Casimir bounds for spins 5/2 on a ring of 16 with second-neighbour bonds

All 16 sites have spin s = 5/2. H = Σ J Sᵢ·Sⱼ over 32 bonds:
J = 3 on 1–2, 1–16, 2–3, 3–4, 4–5, 5–6, 6–7, 7–8, 8–9, 9–10, 10–11, 11–12, 12–13, 13–14, 14–15, 15–16
J = −1 on 1–3, 1–15, 2–4, 2–16, 3–5, 4–6, 5–7, 6–8, 7–9, 8–10, 9–11, 10–12, 11–13, 12–14, 13–15, 14–16
Bound E₀, the lowest of its 2.8×10¹² energies, by splitting H into solvable pieces.

Bounds are rounded outwards (lower ones down, upper ones up). Gaps, the slack and its shares come from the printed numbers.

If H is a sum of pieces, E₀ is at least the sum of their lowest eigenvalues. S(A) sums the spins on the sites A, so S(A)² = Σ s(s+1) + 2Σ Sᵢ·Sⱼ. Two such spins of sizes a and b, coupled to c (written a ⊗ b → c), have S(A)·S(B) = [c(c+1) − a(a+1) − b(b+1)]/2. Images are under the 32 symmetries generated by (2 16)(3 15)(4 14)(5 13)(6 12)(7 11)(8 10) and (1 2 3 4 5 6 7 8 9 10 11 12 13 14 15 16).

Minimizing each bond, E₀ ≥ −16×3×(5/2)×(5/2 + 1) − 16×(5/2)×(5/2) = −520. That would need S₁·S(2,16) = −2×8.75 = −17.5, below its minimum −15.

A star is a site with some of its neighbours. A linear program shares the couplings among stars:
  1.5 S₁·S(2,16) ≥ −1.5×(5/2)×(5 + 1) = −22.5 [16 images]
  −S₁·S₃ ≥ −(5/2)×(5/2) = −6.25 [16 images]
Pairs in several pieces get their full J: 2×1.5 = 3 on 1–2 (and pairs equivalent by symmetry). So E₀ ≥ −16×22.5 − 16×6.25 = −460. Triangles such as S(1,2,3)² gain nothing. Bicliques such as S(1,2)·S(3,16) gain nothing.

Any state's mean energy bounds E₀ from above. A collinear state with 2, 4, 6, 8, 10, 12, 14, 16 down satisfies every bond and gives −16×18.75 − 16×6.25 = −400. In a coupled state Sᵢ acts as gᵢS(A) (projection theorem), with g = 1 at first. Joining A to B adds the energy K times the product S(A)·S(B), where K = Σ J gᵢgⱼ over the bonds between them:
  Align S(1,3,5,7,9,11,13,15) to 20: g = 1/8, inner bonds −8×1×6.25 = −50.
  Align S(2,4,6,8,10,12,14,16) to 20: g = 1/8, inner bonds −8×1×6.25 = −50.
  S(1,3,5,7,9,11,13,15) with S(2,4,6,8,10,12,14,16), 20 ⊗ 20 → 0: product (0 − 420 − 420)/2 = −420, K = 16×3×(1/8)×(1/8) = 0.75, energy −315.
So E₀ ≤ −2×50 − 315 = −415, with S = 0.

method | certified E₀ | relative gap to −439.07
32 bonds | ≥ −520.00 | 18%
+ 176 stars | ≥ −460.00 | 4.8%
+ 16 triangles | ≥ −460.00 | 4.8%
+ 16 bicliques | ≥ −460.00 | 4.8%
+ mixtures of S(A)², S(B)², S(A)·S(B) on pairs, ≤ 6 connected sites, stars or bicliques (<0.1 s) | ≥ −460.00 | 4.8%
SDP, ⟨O†O⟩ ≥ 0 for O linear in the spins (8 moments, <0.1 s) | ≥ −560.01 | 28%
SDP, O quadratic (284 moments, 0.4 s) | ≥ −440.12 | 0.24%
collinear | ≤ −400.00 | 8.9%
coupled | ≤ −415.00 | 5.5%
matrix-product state (80 multiplets kept, S = 0, 4 s) | ≤ −439.07 | 0

Uncertified ⟨Sᵢ·Sⱼ⟩, averaged over images, in the matrix-product state (coupled state in brackets): −7.17 (−6.56) on 1–2, 5.94 (6.25) on 1–3. The last split's slack, −439.07 + 460 = 20.93, divides among its pieces by how far their means in that state (from unrounded correlations) exceed their minima:
piece | mean | minimum | share with images
1.5 S₁·S(2,16) | −21.505 | −22.5 | 76%
−S₁·S₃ | −5.937 | −6.25 | 24%